H₄³⁺ as a rectangle, lowest π state: a lower bound from the local energy, built term by term

An electron moves around these fixed nuclei, with positions (x, y, z) in bohr:
  1: charge 1 at (2.8, 2, 0)
  2: charge 1 at (2.8, −2, 0)
  3: charge 1 at (−2.8, 2, 0)
  4: charge 1 at (−2.8, −2, 0)
E is the lowest level that is odd in z. In atomic units, without the constant repulsion between the nuclei, H = −∇²/2 + V, where V is the sum over the nuclei of −(charge)/(distance from the nucleus). The lowest such state is χ = z times a positive function, as it has no nodes beyond those that its symmetry forces. Since ∇²χ = 0, ∇²(χf) = χΔf, where Δf = ∇²f + 2∇χ·∇f/χ.
A variational calculation with many Gaussians gives E ≈ −0.7096 (computed). The task is to prove a lower bound without a basis set.

Terms that are alike share a coefficient, and are written as sums:
  Σ is over all the nuclei
  Σ_K is over the pairs (1, 2) and (3, 4), 4.0 apart
  Σ_L is over the pairs (1, 3) and (2, 4), 5.6 apart
  Σ_M is over the pairs (1, 4) and (2, 3), 6.9 apart
Inside a sum, a is the electron's distance from the first nucleus and b from the second. So |∇a| = 1 and Δa = 4/a, and c = ∇a·∇b is the cosine of the angle between the directions to the two nuclei. Also r² = x² + y² + z².

The local energy of φ = χ exp(−S) is
  W = Hφ/φ = V + ΔS/2 − |∇S|²/2.
For any state ψ of this symmetry, integration by parts gives ⟨ψ|H − W|ψ⟩ = ∫|∇ψ − ψ∇φ/φ|²/2 ≥ 0, so E ≥ inf W (Barta's inequality). Here S must be finite inside the region. It may have cusps, but no kink across a surface, which would add a delta function to W. W is concave in the coefficients of S, so optimizing them is a convex problem with one constraint for each configuration, and only a few constraints are active. Adding a multiple of f to S changes W at the rate Δf/2 − ∇S·∇f. It can raise the best bound by at most its coefficient times the sum of these rates, weighted by the active constraints' Lagrange multipliers. Limits are for ε → 0⁺. Where W diverges, the constraint is that its leading coefficient is not negative, and the rates are those of that coefficient. The rates use the printed coefficients. Multipliers and optimized values are only computed. The multipliers add up to 1, apart from those where W diverges, and negligible ones are left out. “Proved” means that W ≥ the bound was verified for all configurations by interval arithmetic on boxes, with 1/r as a coordinate far away, and with each pole bounded through its coefficient. Proved bounds are rounded down, and the gaps and their percentages come from the bounds and E as printed.

Start with S = α Σ(a), a product of orbitals on all the nuclei. W's poles at the nuclei must not be negative, so α ≥ 1/2. But far away all the ∇a are parallel, so |∇S|² tends to at least 4, and the best bound is only −2. S needs each cusp only near its own nucleus.

Each new term comes from a scan of simple ones, with additive constants sized from the variational calculation. Every candidate in turn is added, with all the coefficients roughly optimized, and one is picked by how close its bound comes to the computed E, with a penalty for a long formula. The other candidates shown are sampled afterwards, favouring those that gain, but leaving out any that beat it or nearly tie. Pairs of the candidates shown are tried too, though some may be skipped. A pair is kept only if it looks clearly better than those tried that include the term picked and have no tiny coefficient. The search also tries dropping a term that it added earlier, or changing any additive constant in it. These tries are reported only when they are adopted.

Round 1. About 130 candidates are tried for a term βf, including these:
  f = x²/(30 + r²)², Δf = 2/(30 + r²)² − 36x²/(30 + r²)³ + 24r²x²/(30 + r²)⁴.
  f = ln(Σ(exp(−0.25a))), for which, with m for the sum, ∇m = Σ((−0.25 exp(−0.25a))∇a), Δm = Σ((0.0625 − 1/a) exp(−0.25a)) and Δf = Δm/m − |∇m|²/m².
  f = ln(Σ(1/(50 + a²))), for which, with m for the sum, ∇m = Σ((−2a/(50 + a²)²)∇a), Δm = Σ(8a²/(50 + a²)³ − 10/(50 + a²)²) and Δf = Δm/m − |∇m|²/m².
  f = ln(Σ(1/(5 + a))), for which, with m for the sum, ∇m = Σ((−1/(5 + a)²)∇a), Δm = Σ(2/(5 + a)³ − 4/(a(5 + a)²)) and Δf = Δm/m − |∇m|²/m².
  f = Σ_M((a − b)⁴), Δf = Σ_M(16(a − b)³/a − 16(a − b)³/b + 24(1 − c)(a − b)²).
With all the coefficients optimized again:
  f | best β | bound
  x²/(30 + r²)² | no gain (meaning under about 1% of what is left to gain)
  ln(Σ(exp(−0.25a))) | −3.8 | −0.723
  ln(Σ(1/(50 + a²))) | no gain
  ln(Σ(1/(5 + a))) | −11 | −0.759
  Σ_M((a − b)⁴) | −0.00025 | −0.780
Keep ln(Σ(exp(−0.25a))), so that S = α Σ(a) + β ln(Σ(exp(−0.25a))).
With β = −3.8 and α = 0.01, E ≥ −0.7236 is proved, which leaves a gap of 0.014 to the computed E.
At the optimum, the active constraints are:
  (1) (1.8, 0, 2.6), 3.4 from nuclei 1 and 2: multiplier 0.85
  (2) (3.9, 3, 0), 1.5 from nucleus 1: multiplier 0.15

Round 2. About 120 candidates are tried for a term γf, including these:
  f = Σ_M((a − b)⁴).
  f = Σ_M(ln(3 + (a − b)²)), Δf = Σ_M(8(a − b)/(a(3 + (a − b)²)) − 8(a − b)/(b(3 + (a − b)²)) + 4(1 − c)/(3 + (a − b)²) + 8(a − b)²(c − 1)/(3 + (a − b)²)²).
  f = √(3 + r²), Δf = 5/√(3 + r²) − r²/((3 + r²)√(3 + r²)).
  f = √(30 + r²), Δf = 5/√(30 + r²) − r²/((30 + r²)√(30 + r²)).
With all the coefficients optimized again:
  f | rates at (1), (2) | weighted sum | best γ | bound
  Σ_M((a − b)⁴) | 110, −1400 | −120 | −0.0000069 | −0.7227
  Σ_M(ln(3 + (a − b)²)) | −0.32, −0.33 | −0.32 | −0.00084 | −0.7228
  √(3 + r²) | 0.066, −0.47 | −0.014 | −0.028 | −0.7229
  √(30 + r²) | 0.079, −0.30 | 0.022 | 0.40 | −0.7164
Keep √(30 + r²), so that S = α Σ(a) + β ln(Σ(exp(−0.25a))) + γ√(30 + r²).
With γ = 0.4, β = −4.6 and α = −0.1108, E ≥ −0.7165 is proved, which leaves a gap of 0.0069.
At the optimum, the active constraints are:
  (1) (2.8, 0, 2.6), 3.3 from nuclei 1 and 2: multiplier 0.67
  (2) (1.4, 0, 0), 2.4 from nuclei 1 and 2: multiplier 0.17
  (3) (4.4, 2.5, 1.9), 2.5 from nucleus 1: multiplier 0.16

Round 3. About 120 candidates are tried for a term δf, including these:
  f = y²/(30 + r²)², Δf = 2/(30 + r²)² − 36y²/(30 + r²)³ + 24r²y²/(30 + r²)⁴.
  f = Σ_K(ab/(3 + a + b)), Δf = Σ_K(4a/(b(3 + a + b)) + 4b/(a(3 + a + b)) + 2c/(3 + a + b) − 2a(3 + c)/(3 + a + b)² − 2b(3 + c)/(3 + a + b)² + 4ab(1 + c)/(3 + a + b)³).
  f = ln(Σ(1/(50 + a²))).
  f = Σ_M((a − b)²/(a + b)²), Δf = Σ_M(8(a − b)/(a(a + b)²) − 8(a − b)/(b(a + b)²) + 4(1 − c)/(a + b)² − 8(a − b)²/(a(a + b)³) − 8(a − b)²/(b(a + b)³) + 12(1 + c)(a − b)²/(a + b)⁴).
With all the coefficients optimized again:
  f | rates at (1), (2), (3) | weighted sum | best δ | bound
  y²/(30 + r²)² | 0.00050, 0.00098, −0.000061 | 0.00049 | 7.0 | −0.7140
  Σ_K(ab/(3 + a + b)) | −0.096, 0.46, −0.36 | −0.044 | −0.10 | −0.7134
  ln(Σ(1/(50 + a²))) | 0.0026, −0.070, 0.039 | −0.0039 | −0.56 | −0.7152
  Σ_M((a − b)²/(a + b)²) | 0.019, 0.018, 0.023 | 0.019 | 0.045 | −0.7161
Keep Σ_K(ab/(3 + a + b)), so that S = α Σ(a) + β ln(Σ(exp(−0.25a))) + γ√(30 + r²) + δ Σ_K(ab/(3 + a + b)).
With δ = −0.1, γ = 0.43, β = −4.82 and α = −0.1073, E ≥ −0.7135 is proved, which leaves a gap of 0.0039.
At the optimum, the active constraints are:
  (1) (2.5, 0, 3.6), 4.1 from nuclei 1 and 2: multiplier 0.51
  (2) (0.6, 0, 0), 3.0 from nuclei 1 and 2: multiplier 0.28
  (3) (3.2, 3.2, 0.8), 1.5 from nucleus 1: multiplier 0.21

Round 4. About 110 candidates are tried for a term ηf, including these:
  f = Σ(ln(10 + a²)), Δf = Σ(10/(10 + a²) − 4a²/(10 + a²)²).
  f = Σ_M((a − b)²), Δf = Σ_M(20 − 8a/b − 8b/a − 4c).
  f = Σ_M(1/(a² + b²)), Δf = Σ_M(−20/(a² + b²)² + 8a²/(a² + b²)³ + 8b²/(a² + b²)³ + 16abc/(a² + b²)³).
  f = Σ_L(ln(30 + (a − b)²)), Δf = Σ_L(8(a − b)/(a(30 + (a − b)²)) − 8(a − b)/(b(30 + (a − b)²)) + 4(1 − c)/(30 + (a − b)²) + 8(a − b)²(c − 1)/(30 + (a − b)²)²).
  f = Σ(ln(3 + a²)), Δf = Σ(10/(3 + a²) − 4a²/(3 + a²)²).
With all the coefficients optimized again:
  f | rates at (1), (2), (3) | weighted sum | best η | bound
  Σ(ln(10 + a²)) | −0.29, 0.73, −0.16 | 0.023 | 0.0079 | −0.7133
  Σ_M((a − b)²) | 1.6, 7.5, −11 | 0.61 | 0.0029 | −0.7122
  Σ_M(1/(a² + b²)) | 0.0043, −0.033, 0.0048 | −0.0060 | −0.27 | −0.7126
  Σ_L(ln(30 + (a − b)²)) | −0.00638, 0.143, −0.136 | 0.0082 | no gain
  Σ(ln(3 + a²)) | −0.41, 0.95, −0.10 | 0.036 | 0.0076 | −0.7132
Keep Σ_M((a − b)²), so that S = α Σ(a) + β ln(Σ(exp(−0.25a))) + γ√(30 + r²) + δ Σ_K(ab/(3 + a + b)) + η Σ_M((a − b)²).
With η = 0.003, δ = −0.13, γ = 0.45, β = −5.57 and α = −0.1515, E ≥ −0.7123 is proved, which leaves a gap of 0.0027.
At the optimum, the active constraints are:
  (1) (3.1, 0.7, 3), 3.3 from nucleus 1: multiplier 0.718
  (2) (0.8, 1, 0), 2.2 from nucleus 1: multiplier 0.2
  (3) (2.1, 3.1, 0), 1.3 from nucleus 1: multiplier 0.08
  (4) (3, 0, 3), 3.6 from nuclei 1 and 2: multiplier 0.002

Round 5. About 110 candidates are tried for a term ζf, including these:
  f = Σ_M(1/(30 + ab)), Δf = Σ_M(−4a/(b(30 + ab)²) − 4b/(a(30 + ab)²) − 2c/(30 + ab)² + 2a²/(30 + ab)³ + 2b²/(30 + ab)³ + 4abc/(30 + ab)³).
  f = Σ_L((a − b)⁴), Δf = Σ_L(16(a − b)³/a − 16(a − b)³/b + 24(1 − c)(a − b)²).
  f = Σ_M(1/(a + b)), Δf = Σ_M(−4/(a(a + b)²) − 4/(b(a + b)²) + 4(1 + c)/(a + b)³).
  f = Σ_M(1/(10 + ab)), Δf = Σ_M(−4a/(b(10 + ab)²) − 4b/(a(10 + ab)²) − 2c/(10 + ab)² + 2a²/(10 + ab)³ + 2b²/(10 + ab)³ + 4abc/(10 + ab)³).
  f = z²/(3 + r²), Δf = 6/(3 + r²) − 18z²/(3 + r²)² + 8r²z²/(3 + r²)³.
  f = Σ_K(ln(a + b)), Δf = Σ_K(4/(a(a + b)) + 4/(b(a + b)) − 2(1 + c)/(a + b)²).
With all the coefficients optimized again:
  f | rates at (1), (2), (3), (4) | weighted sum | best ζ | bound
  Σ_M(1/(30 + ab)) | 0.0018, −0.0040, −0.0028, 0.0016 | 0.00027 | 2.5 | −0.71179
  Σ_L((a − b)⁴) | 39, 56, 110, 44 | 48 | 0.0000064 | −0.71191
  Σ_M(1/(a + b)) | 0.011, −0.045, −0.0028, 0.011 | −0.0013 | −0.20 | −0.71194
  Σ_M(1/(10 + ab)) | 0.0056, −0.014, −0.0080, 0.0053 | 0.00059 | 0.18 | −0.71212
  z²/(3 + r²) | −0.041, 0.65, 0.18, −0.048 | 0.11 | 0.0076 | −0.71188
  Σ_K(ln(a + b)) | −0.10, 0.29, 0.034, −0.092 | −0.011 | −0.14 | −0.71151
Keep Σ_K(ln(a + b)), so that S = α Σ(a) + β ln(Σ(exp(−0.25a))) + γ√(30 + r²) + δ Σ_K(ab/(3 + a + b)) + η Σ_M((a − b)²) + ζ Σ_K(ln(a + b)).
With ζ = −0.14, η = 0.005, δ = −0.18, γ = 0.25, β = −5.82 and α = −0.1034, E ≥ −0.7116 is proved, which leaves a gap of 0.0020.

In all, S = −0.1034 Σ(a) − 5.82 ln(Σ(exp(−0.25a))) + 0.25√(30 + r²) − 0.18 Σ_K(ab/(3 + a + b)) + 0.005 Σ_M((a − b)²) − 0.14 Σ_K(ln(a + b))
gives E ≥ −0.7116. The gap is 0.28% of the binding energy, −E.